Young-diagram inequalities for an SU(3) strip with three sites, two squares and eight pentagons per cell

For each n ∈ ℤ, the sites aₙ, bₙ and cₙ have three states (colours), P swaps two sites, and

H = Σₙ [P(aₙ, bₙ) + P(bₙ, cₙ₊₁) + P(aₙ, cₙ) + P(bₙ, bₙ₊₁) + P(cₙ, aₙ₊₁) + P(cₙ, aₙ₊₂)].

Bound the ground-state energy per cell, e, in exact rationals.

Bounds and percentage ranges are rounded outwards (lower ends down, upper ends up), but values after ≈ are rounded to the nearest. The gap and percentages come from the printed bounds.

Averaged over n, let x = ⟨P(aₙ, bₙ) + P(bₙ, cₙ₊₁)⟩/2, y = ⟨P(aₙ, cₙ)⟩, z = ⟨P(bₙ, bₙ₊₁)⟩, u = ⟨P(cₙ, aₙ₊₁)⟩ and v = ⟨P(cₙ, aₙ₊₂)⟩, so that e = 2x + y + z + u + v. A block here is two groups of sites, with one coupling inside each and one between them. The sum P(A) of all swaps in a group equals Σ(column − row) over the boxes of its Young diagram, which has at most three rows and is written by row lengths. The swaps across are P(A; B) = P(A ∪ B) − P(A) − P(B), and α⊗β → γ gives the diagrams of A, B and A ∪ B. A block's lowest level, averaged over its images under the lattice's symmetries, is a linear inequality on the means, and a linear program combines these.

Single bonds give x ≥ −1, y ≥ −1, z ≥ −1, u ≥ −1 and v ≥ −1, so e ≥ −2 − 1 − 1 − 1 − 1 = −6. Such blocks of three gain nothing in x, y, z, u and v alone.

Blocks of four sites:
- P(b₁, a₂; b₂, c₂) is least for [11]⊗[2] → [211], at −2 + 1 − 1 = −2, tied with [2]⊗[11] → [211] and [2]⊗[2] → [22], so 2x + y + z ≥ −2 (the last optimum had −4).
- P(b₁, a₂, b₃; b₂) is least for [21]⊗[1] → [211], at −2 − 0 = −2, so x + 2z ≥ −2 (was −3).
- P(c₁, c₂, b₃; a₃) is least for [21]⊗[1] → [211], at −2 − 0 = −2, so x + u + v ≥ −2 (was −3).
- P(c₁, c₂; a₂, a₃) is least for [11]⊗[2] → [211], at −2 + 1 − 1 = −2, tied with [2]⊗[11] → [211] and [2]⊗[2] → [22], so y + 2u + v ≥ −2 (was −4).
Then e = (5/7)(2x + y + z) + (1/7)(x + 2z) + (3/7)(x + u + v) + (2/7)(y + 2u + v) + (2/7)v ≥ −10/7 − 2/7 − 6/7 − 4/7 − 2/7 = −24/7 ≈ −3.4286. An optimal point is x = −4/7, y = −1/7, z = −5/7, u = −3/7, v = −1.

Blocks of five sites:
- P(c₁, c₂, b₃, c₃; a₃) is least for [22]⊗[1] → [221], at −2 − 0 = −2, tied with [31]⊗[1] → [311], so x + y + u + v ≥ −2 (was −15/7).
- P(b₁, a₂, b₃, c₃; b₂) is least for [22]⊗[1] → [221], at −2 − 0 = −2, tied with [31]⊗[1] → [311], so x + z ≥ −1 (was −9/7).
Then e = (x + y + u + v) + (x + z) ≥ −2 − 1 = −3. An optimal point is x = 0, y = −1, z = −1, u = 0, v = −1. Such blocks of six gain nothing in x, y, z, u and v alone.

All two-group blocks of up to six among nine consecutive sites (ordered a₁, b₁, c₁, a₂, …), with 17 unknowns, stay at −3.

From above, take products of antisymmetrized blocks. A swap is −1 inside one, and between blocks its mean is the chance of equal colours. Periods of 1, 2, 3 and 4 cells were searched.
- Single sites, repeated every two cells: give colour 1 to a₁, a₂, colour 2 to b₁, c₁ and colour 3 to b₂, c₂. Then x = 0, y = 0, z = 0, u = 0 and v = 0, so e ≤ 0.
- Pairs, repeated every cell: antisymmetrize a₁b₁ in colours {1, 2}; give colour 3 to c₁. Then x = (−1 + 0)/2 = −1/2, y = 0, z = 1/2, u = 0 and v = 0, so e ≤ −1/2 = −0.5.
- Up to three sites, repeated every cell: antisymmetrize a₁b₁c₁ in a singlet. Then x = (−1 + 1/3)/2 = −1/3, y = −1, z = 1/3, u = 1/3 and v = 1/3, so e ≤ −2/3 ≈ −0.6667.

Numerically, weighted clusters of 9 sites certify e ≥ −2.706 (0.6 s for the best cluster tried), and a matrix-product state of bond dimension 32 certifies e ≤ −1.951 (4 s). The gap between the rational bounds −3 and −2/3 is 2.333, about 59% of the best upper bound's depth below the infinite-temperature energy of 2. By the numerical bounds, the rational lower bound's own error is 12 to 45% of that gap.

The matrix-product state has x = −0.518, y = −0.194, z = −0.160, u = −0.522 and v = −0.039 (uncertified).

With coupling J on the v bonds, e = 2x + y + z + u + Jv. The inequalities above give:

J | optimal x, y, z, u, v | e ≥
0 to 1 | −1, 0, 0, −1, 0 | −3
1 to 4 | 0, −1, −1, 0, −1 | −2 − J